Blume–Capel model on the centred rectangular lattice, with J₁, J₂, J₃, J₄, J₅ and D

The infinite centred rectangular lattice consists of the integer points (x, y) with x + y even, with metric R² = x² + 2y². Each site has a spin S = 0 or ±1, and H = Σ J SᵢSⱼ + Σ D Sᵢ², counting each pair once, with couplings labelled by symmetry class.

class | R² | example | pairs per site
1 | 3 | (0,0) to (1,1) | 2
2 | 4 | (0,0) to (2,0) | 1
3 | 8 | (0,0) to (0,2) | 1
4 | 11 | (0,0) to (3,1) | 2
5 | 12 | (0,0) to (2,2) | 2

Bound the ground-state energy per site, E₀, for (J₁, J₂, J₃, J₄, J₅, D) = (8, −3, −1, −2, 3, 4), (−3, −2, −1, 1, 1, 4) and (8, 1, 3, −3, 5, 2).

With spatial averages Q = ⟨S²⟩ and C = ⟨SᵢSⱼ⟩, the energy per site is E = 2J₁C₁ + J₂C₂ + J₃C₃ + 2J₄C₄ + 2J₅C₅ + DQ. An inequality that holds in every state of a small cluster can be averaged over all the cluster's symmetry images. That makes it a linear constraint on these moments in any configuration, periodic or not. Below, a, b, c, … are the values on a cluster's sites, in order, and brackets give the classes of their pairs. Each step adds a constraint that the last optimum violates, and minimizes E again. The steps were picked from a wider search, with the final certificate known.

For (8, −3, −1, −2, 3, 4), E = 4Q + 16C₁ − 3C₂ − C₃ − 4C₄ + 6C₅. Term by term, E ≥ −30 at the moments (Q, C₁, C₂, C₃, C₄, C₅) = (0, −1, 1, 1, 1, −1).
On the pair a (0,0), b (3,1) [in class 4], the integer N = a−b has ⟨N⟩ = 0 and ⟨N²⟩ = 2Q − 2C₄, so N(N−1) ≥ 0 gives L₁ = Q − C₄ ≥ 0. It was −1 at the last optimum; now linear programming gives E ≥ −26 at (0, −1, 1, 1, 0, −1).
On (0,0), (0,2) [in class 3], (a−b)(a−b−1) ≥ 0 gives L₂ = Q − C₃ ≥ 0. It was −1, but (1, −1, 1, 1, 1, −1) still reaches −26.
On the straight row a (0,0), b (1,1), c (2,2) [ab, bc in class 1; ac in 5], ab + ac + bc ≥ −1 in all 3³ states, so L₃ = 1 + 2C₁ + C₅ ≥ 0. It was −2; now E ≥ −14 at (1, −1, 1, 1, 1, 1).
On (−2,0), (0,0), (1,1) [bc in 1; ab in 2; ac in 4], a² + c² − ab − 2ac + bc ≥ 0 in all 3³ states, so L₄ = 2Q + C₁ − C₂ − 2C₄ ≥ 0. It was −2; now E ≥ −10 at (1, −1, 1, 1, 0, 1).
On the sites of L₄, −ab − ac + bc ≥ −1 in all 3³ states, so L₅ = 1 + C₁ − C₂ − C₄ ≥ 0. It was −1; now E ≥ −9 at (0, −1, 1, 0, −1, 1).
On (0,0), (2,0) [in class 2], (a−b)(a−b−1) ≥ 0 gives L₆ = Q − C₂ ≥ 0. It was −1; now E ≥ −26/3 at (1/3, −1, 1/3, 1/3, −1/3, 1).
On the sites of L₃, a² + 2b² + c² + 3ab + 2ac + 3bc ≥ 0 in all 3³ states, so L₇ = 2Q + 3C₁ + C₅ ≥ 0. It was −4/3; now E ≥ −8 at (1, −1, −1, 1, 1, 1).
On (1,−1), (0,0), (3,1) [ab in 1; bc in 4; ac in 5], ab − ac − bc ≥ −1 in all 3³ states, so L₈ = 1 + C₁ − C₄ − C₅ ≥ 0. It was −2; now E ≥ −31/4 at (3/4, −1/2, 0, 3/4, 1/2, 0).
The certificate is E + 31/4 = L₂ + (11/2)L₃ + (7/8)L₄ + (17/8)L₅ + (5/8)L₇ + (1/8)L₈, in which no term is negative. From above, a search of periodic cells suggests S = 0 where x ≡ 0, 4 mod 8; S = −1 for 1, 3, 6; otherwise S = +1 (8-site cell). Per cell SᵢSⱼ sums to −8 over 16, 0 over 8, 6 over 8, 8 over 16 and 0 over 16 pairs, which matches the optimum, so E₀ = −31/4.
Relative to the ordering energy (a uniformly random configuration’s energy minus this one’s), 8/3 + 31/4 = 125/12, the gap went 214%, 175%, 175%, 60%, 22%, 12%, 8.8%, 2.4%, 0, and dropping one constraint reopens it to 2.4% (L₂), 34% (L₃), 2.4% (L₄), 14% (L₅), 5.1% (L₇) or 2.4% (L₈). For general couplings the multipliers are −J₃ on L₂, (2J₂ − J₃ − 4J₄ + 4J₅ − D)/2 on L₃, (4J₂ + J₃ + 8J₅ + D − 4J₁ − 12J₄)/8 on L₄, (4J₁ − 12J₂ − J₃ + 12J₄ − 8J₅ − D)/8 on L₅, (4J₁ − 4J₂ + 3J₃ + 12J₄ − 8J₅ + 3D)/8 on L₇ and (4J₁ + 4J₂ − J₃ − 4J₄ − 8J₅ − D)/8 on L₈. Varying J₄ alone, the proof holds for −29/12 ≤ J₄ ≤ −7/4. Below −29/12 the structure is beaten by S = +1 where x ≡ 0 mod 3; otherwise S = −1 (3-site cell), with moments (1, −1/3, −1/3, 1, 1, −1/3).

For (−3, −2, −1, 1, 1, 4), E = 4Q − 6C₁ − 2C₂ − C₃ + 2C₄ + 2C₅. With L₁ to L₈, E ≥ −10 at (0, 1, 0, 0, −1, −1).
On (0,0), (1,1) [in class 1], (a−b)(a−b−1) ≥ 0 gives L₉ = Q − C₁ ≥ 0. It was −1; now E ≥ −9 at (1, 1, 1, 1, −1, −1).
On the sites of L₄, b² + c² − ab + ac − 2bc ≥ 0 in all 3³ states, so L₁₀ = 2Q − 2C₁ − C₂ + C₄ ≥ 0. It was −2; now E ≥ −5 at (1, 1, 1, 1, 1, −1).
On the sites of L₃, −ab + ac − bc ≥ −1 in all 3³ states, so L₁₁ = 1 − 2C₁ + C₅ ≥ 0. It was −2; now E ≥ −3 at (1, 0, 1, 1, −1, −1).
On (0,0), (2,0), (0,2) [ab in 2; ac in 3; bc in 5], a² + c² − ab − 2ac + bc ≥ 0 in all 3³ states, so L₁₂ = 2Q − C₂ − 2C₃ + C₅ ≥ 0. It was −2; now E ≥ −2 at (2/9, 1/9, −7/9, 2/9, −1, −7/9).
On (0,0), (2,2) [in class 5], a² + b² + 2ab ≥ 0 in all 3² states, so L₁₃ = Q + C₅ ≥ 0. It was −5/9, but (1/2, 1/4, −1/2, 1/2, −1, −1/2) still reaches −2.
On the sites of L₄, a² + c² − ab + 2ac − bc ≥ 0 in all 3³ states, so L₁₄ = 2Q − C₁ − C₂ + 2C₄ ≥ 0. It was −3/4; now E ≥ −9/5 at (1, 3/5, 1/5, 1, −3/5, 1/5).
On the sites of L₈, −ab − ac + bc ≥ −1 in all 3³ states, so L₁₅ = 1 − C₁ + C₄ − C₅ ≥ 0. It was −2/5; now E ≥ −7/4 at (3/4, 1/2, 0, 3/4, −1/2, 0).
The certificate is E + 7/4 = (9/8)L₁₀ + (13/8)L₁₁ + (1/2)L₁₂ + (3/8)L₁₄ + (1/8)L₁₅. Take S = 0 where x ≡ 0, 4 mod 8; S = −1 for 1, 2, 3; otherwise S = +1 (8-site cell). Per cell SᵢSⱼ sums to 8 over 16, 0 over 8, 6 over 8, −8 over 16 and 0 over 16 pairs, which matches the optimum, so E₀ = −7/4.
Relative to the ordering energy, 8/3 + 7/4 = 53/12, the gap went 187%, 164%, 74%, 28%, 5.7%, 5.7%, 1.1%, 0, and dropping one constraint reopens it to 17% (L₁₀), 74% (L₁₁), 13% (L₁₂), 5.7% (L₁₄) or 1.1% (L₁₅). The simpler choice of S = −1 where x ≡ 0, 1 mod 6; S = +1 for 3, 4; otherwise S = 0 (6-site cell) has moments (2/3, 1/3, −1/3, 2/3, −2/3, −1/3), so the certificate's nonzero terms are L₁₀ = 1/3 and L₁₅ = 1/3, and it lies (9/8)·(1/3) + (1/8)·(1/3) = 5/12 above the lower bound.

For (8, 1, 3, −3, 5, 2), E = 2Q + 16C₁ + C₂ + 3C₃ − 6C₄ + 10C₅. With L₁ to L₁₅, E ≥ −18 at (1, 0, −1, −1, 1, −1).
On (0,0), (3,1), (0,2) [ac in 3; ab, bc in 4], (a−2b+c)(a−2b+c−1) ≥ 0 gives L₁₆ = 3Q + C₃ − 4C₄ ≥ 0. It was −2; now E ≥ −15 at (1, 0, −1, −1, 1/2, −1).
On the sites of L₁₆, −ab + ac − bc ≥ −1 in all 3³ states, so L₁₇ = 1 + C₃ − 2C₄ ≥ 0. It was −1; now E ≥ −12 at (3/5, −1/5, −1, −1, 0, −3/5).
On a (0,0), b (2,0), c (−1,1), d (1,1), e (0,2), f (2,2), add these lines, whose means follow the arrows:
  2(b² + c² + f²) → 6Q
  2(bd + df) + ad + de − 2(ac + ce) → 2C₁
  2(ab + ef) − 2cd → 2C₂
  4bf + ae → 5C₃
  −4(bc + cf) → −8C₄
  2(af + be) → 4C₅
Over 3⁶ states the least sum is −1, so L₁₈ = 1 + 6Q + 2C₁ + 2C₂ + 5C₃ − 8C₄ + 4C₅ ≥ 0. It was −26/5; now E ≥ −54/5 at (1, −1/5, −3/5, 1, 1, −3/5).
On the sites of L₈, −ab + ac − bc ≥ −1 in all 3³ states, so L₁₉ = 1 − C₁ − C₄ + C₅ ≥ 0. It was −2/5; now E ≥ −32/3 at (1, −1/3, −1, 1, 1, −1/3).
On (0,0), (2,0), (1,1) [ac, bc in 1; ab in 2], ab + ac + bc ≥ −1 in all 3³ states, so L₂₀ = 1 + 2C₁ + C₂ ≥ 0. It was −2/3; now E ≥ −21/2 at (1, −1/4, −1/2, 1/2, 3/4, −1/2).
The certificate is E + 21/2 = (31/4)L₃ + (9/8)L₁₇ + (3/8)L₁₈ + (3/4)L₁₉ + (1/4)L₂₀ + (1/4)(1 − Q). Take S = −1 where x + 3y ≡ 0, 2, 6, 12 mod 16; otherwise S = +1 (8-site cell). Per cell SᵢSⱼ sums to −4 over 16, −4 over 8, 4 over 8, 12 over 16 and −8 over 16 pairs, which matches the optimum, so E₀ = −21/2.
Relative to the ordering energy, 4/3 + 21/2 = 71/6, the gap went 63%, 38%, 13%, 2.5%, 1.4%, 0, and dropping one constraint reopens it to 40% (L₃), 1.7% (L₁₇), 13% (L₁₈), 2.5% (L₁₉) or 1.4% (L₂₀). For general couplings the multipliers are (3J₁ − 3J₂ − J₃ − J₄ + 2J₅)/4 on L₃, (5J₁ − 5J₂ − 7J₃ − 15J₄ − 10J₅)/8 on L₁₇, (J₂ + 3J₃ + 3J₄ + 2J₅ − J₁)/8 on L₁₈, (J₂ + 2J₅ − J₁ − 5J₃ − 5J₄)/4 on L₁₉, (J₁ + 3J₂ − 3J₃ − 3J₄ − 2J₅)/4 on L₂₀ and (3J₂ + 9J₃ + 9J₄ + 6J₅ − 3J₁ − 4D)/4 on (1 − Q). Varying D alone, the proof holds for D ≤ 9/4.

The searches whose results were kept took 0.6 s.